The magnetization curve of the spin-(½, 1) XXZ bond-alternating chain with single-ion anisotropy

Each cell n ∈ ℤ has spins aₙ and bₙ of lengths ½ and 1 (ħ = 1), and

H = H₀ − h Sᶻ_total, with H₀ = Σₙ [aˣₙbˣₙ + aʸₙbʸₙ + 2 aᶻₙbᶻₙ + 1.5 (bˣₙaˣₙ₊₁ + bʸₙaʸₙ₊₁) + 3 bᶻₙaᶻₙ₊₁ − 0.25 (bᶻₙ)²].

Bound M, the ground state's Sᶻ per cell, for h ≥ 0.

Bounds on energies, M and h are rounded outwards (lower ones down, upper ones up). Widths come from the printed bounds.

Let e(h) be the ground-state energy per cell. At h = 4.5, the translates of

K = aˣ₁bˣ₁ + aʸ₁bʸ₁ + 2 aᶻ₁bᶻ₁ + 1.5 (bˣ₁aˣ₂ + bʸ₁aʸ₂) + 3 bᶻ₁aᶻ₂ − 0.25 (bᶻ₁)² − 1.75 aᶻ₁ − 2.75 aᶻ₂ − 4.5 bᶻ₁

add up to H. The sectors of K begin at 9 for total Sᶻ = −2 (1 state), 1.481 for −1 (3), −(11 + √107)/4 ≈ −5.33602 for 0 (4), −5.285 for 1 (3) and −4.5 for 2 (1). So e(4.5) ≥ −5.337.

Below, L ≤ e comes in the same way from clusters of up to seven spins, with the best added operator that cancels between translates. These are separate certificates, which are not printed, and L(4.5) = −5.31713 improves on the bound from K. A matrix-product state with ⟨H₀⟩ ≤ ε and magnetization m (both rounded safely) gives e ≤ U = ε − hm, rounded up. Reversing all spins shows that M ≥ 0 for h > 0. A ground state at h is a trial state at h′, so (h′ − h)M ≤ U(h) − L(h′), and the best h′ on each side gives the last column. A cluster certificate proves M = 1.5 for h > 5.865.

h | ε | m | U | L | proved M
0 | −3.06707 | 0.5 | −3.06707 | −3.06713 | within ±0.51
0.5 | −3.06707 | 0.5 | −3.31707 | −3.31713 | 0.49988 to 0.50002
1 | −3.06707 | 0.5 | −3.56707 | −3.56713 | 0.49994 to 0.50002
1.5 | −3.06707 | 0.5 | −3.81707 | −3.81713 | 0.49996 to 0.50002
2 | −3.06707 | 0.5 | −4.06707 | −4.06713 | 0.49997 to 0.50003
2.5 | −3.06707 | 0.5 | −4.31707 | −4.31713 | 0.49997 to 0.50003
3 | −3.06707 | 0.5 | −4.56707 | −4.56713 | 0.49998 to 0.50004
3.5 | −3.06707 | 0.5 | −4.81707 | −4.81713 | 0.49998 to 0.50006
4 | −3.06707 | 0.5 | −5.06707 | −5.06713 | 0.49998 to 0.50012
4.5 | −3.06707 | 0.5 | −5.31707 | −5.31713 | 0.49 to 0.66
5 | −1.5316 | 0.82 | −5.6316 | −5.645 | 0.62 to 0.98
5.5 | −0.1952 | 1.0744 | −6.1044 | −6.118 | 0.91 to 1.30
6 | 2.25 | 1.5 | −6.75 | −6.75 | 1.5

The trial energy −3.06707 − 0.5h exceeds L(0) by at most 0.00006 and L(4.5) by at most 0.00006, so 0.5 − 0.00006/h ≤ M ≤ 0.5 + 0.00006/(4.5 − h) in between. For 1.125 ≤ h ≤ 3.375, this keeps M within 0.49994 to 0.50006, where 1/2 is 1/3 of saturation. The trial state at h = 0 has, averaged over n, ⟨aᶻₙ⟩ = −0.436, ⟨bᶻₙ⟩ = 0.936, ⟨aˣₙbˣₙ + aʸₙbʸₙ⟩ = −0.171, ⟨aᶻₙbᶻₙ⟩ = −0.425, ⟨bˣₙaˣₙ₊₁ + bʸₙaʸₙ₊₁⟩ = −0.298, ⟨bᶻₙaᶻₙ₊₁⟩ = −0.455 and ⟨(bᶻₙ)²⟩ = 0.940.

At h = 2.5, the rows 0 and 4.5 give (−3.06713 + 4.31707)/2.5 ≤ M ≤ (−4.31707 + 5.31713)/2. That interval depends on the cluster (a run of sites in the order a₁, b₁, a₂, …) as follows.

best of up to three clusters of each length, by the sum of both L | L(0) | L(4.5) | M(2.5) | width, as a part of saturation | time
b₁a₂b₂ | −3.119 | −5.679 | 0.47 to 0.69 | 15% | 0.07 s
b₁…a₃ | −3.081 | −5.331 | 0.494 to 0.507 | 0.87% | 0.09 s
a₁…a₃ | −3.0687 | −5.3187 | 0.4993 to 0.5009 | 0.11% | 0.1 s
a₁…b₃ | −3.06776 | −5.31776 | 0.49972 to 0.50035 | 0.042% | 0.3 s
first table (up to 7 spins) | −3.06713 | −5.31713 | 0.49997 to 0.50003 | 0.0040% | 2 s

The rounded table can't prove an exactly flat plateau, but it limits how wide one can be. A state of magnetization M has ⟨H₀⟩ ≥ L + hM for every row of the first table. To be a ground state it must lie at or below every trial energy, which is possible only between the fields listed here for chosen values of M.

M | ⟨H₀⟩ ≥ | lowest h | highest h
0 | −3.06713 | 0 | (−3.06707 + 3.06713)/0.5 ≤ 0.01
1/2 | −3.06713 | 0 | (−1.5316 + 3.06713)/(0.82 − 0.5) ≤ 4.80
1 | −0.618 | (−0.618 + 1.5316)/(1 − 0.82) ≥ 5.07 | (−0.1952 + 0.618)/(1.0744 − 1) ≤ 5.69